The transverse-field Ising model on a sawtooth ring of 4 triangles, at Γ = 4

With Pauli matrices on 8 sites, H = C − Γ Σ Xᵢ and C = Σ J ZᵢZⱼ over 12 bonds:
J = −1 on 1–2, 1–3, 1–7, 1–8, 2–3, 3–4, 3–5, 4–5, 5–6, 5–7, 6–7, 7–8
Bound the lowest energy E₀.

Bounds are rounded outwards (lower ones down, upper ones up), and the values g(b) are rounded down before they are summed. Errors come from the printed bounds.

C is least, −12, in 2 configurations, such as all up. So −12 − 8×4 = −44 ≤ E₀ ≤ −32, the energy with every X = 1. Give each site half of its bonds' energy, of size at most ½Σ|J|. Xᵢ anticommutes with that, so E₀ ≥ −4×√(4² + 1²) − 4×√(4² + 2²) ≥ −34.381.

No off-diagonal element is positive, so E₀ ≥ min Hψ/ψ over configurations, for any ψ > 0 (Barta). Take ψ = r^(C/2) with r = 0.875. If flipping site i raises C by 2bᵢ, then Hψ/ψ = Σ g(bᵢ) with g(b) = −b/2 − 4×0.875ᵇ, which is at least −4.345 at b = 4, −4.063 at 2, −4 at 0, −4.225 at −2, −4.824 at −4. The worst configuration at each value of C:
C | configurations | down spins of the worst | Hψ/ψ
−12 | 2 | {} | 4g(4) + 4g(2) ≥ −33.632
−8 | 8 | {2} | 2g(4) + 5g(2) + g(−2) ≥ −33.23
−4 | 60 | {1} | g(4) + 4g(2) + 2g(0) + g(−4) ≥ −33.421
0 | 104 | {1,4} | 3g(2) + 3g(0) + g(−2) + g(−4) ≥ −33.238
4 | 82 | {1,5} | 6g(0) + 2g(−4) ≥ −33.648
So Barta's bound is E₀ ≥ −33.648.

The eigenvector certifies −32.86956 ≤ E₀ ≤ −32.86955. It has mean X ≈ 0.97, and weight ≈ 0.040 on the 2 minima of C. Optimized Barta and Rayleigh bounds, with sizes counted after symmetry, and errors from that upper end relative to the 0.86955 that it gains below −32:
  log ψ ∝ C (1 parameter): −33.639 (88%) and −32.858 (1.3%)
  a weight per bond (2 parameters): −33.486 (71%) and −32.858 (1.3%)
  + ZᵢZⱼ at distance 2 (5 parameters): −32.982 (13%) and −32.86938 (0.020%)
  + all ZᵢZⱼ (6 parameters): −32.944 (8.6%) and −32.86945 (0.012%)
  + any function of each bᵢ (8 parameters): −32.887 (2.0%) and −32.86954 (<0.01%)
Minimizing ⟨H⟩ subject only to ⟨O†O⟩ ≥ 0 needs no enumeration. It gives −32.894 (2.8%; 20 moments) with O spanned by 1 and single Paulis, −32.894 (2.8%; 37 moments) with bond ZZ too and −32.86964 (0.010%; 185 moments, 0.2 s) with all bond strings.

The two simple lower bounds at other fields, each retuned:
Γ | anticommutation ≥ | r | Barta ≥ | E₀ ≤
0.25 | −12.19 | 0.43 | −12.22 | −12.09
1 | −14.61 | 0.636 | −14.28 | −13.49
3 | −27.08 | 0.8363 | −26.27 | −25.23
10 | −81.00 | 0.9496 | −80.60 | −80.31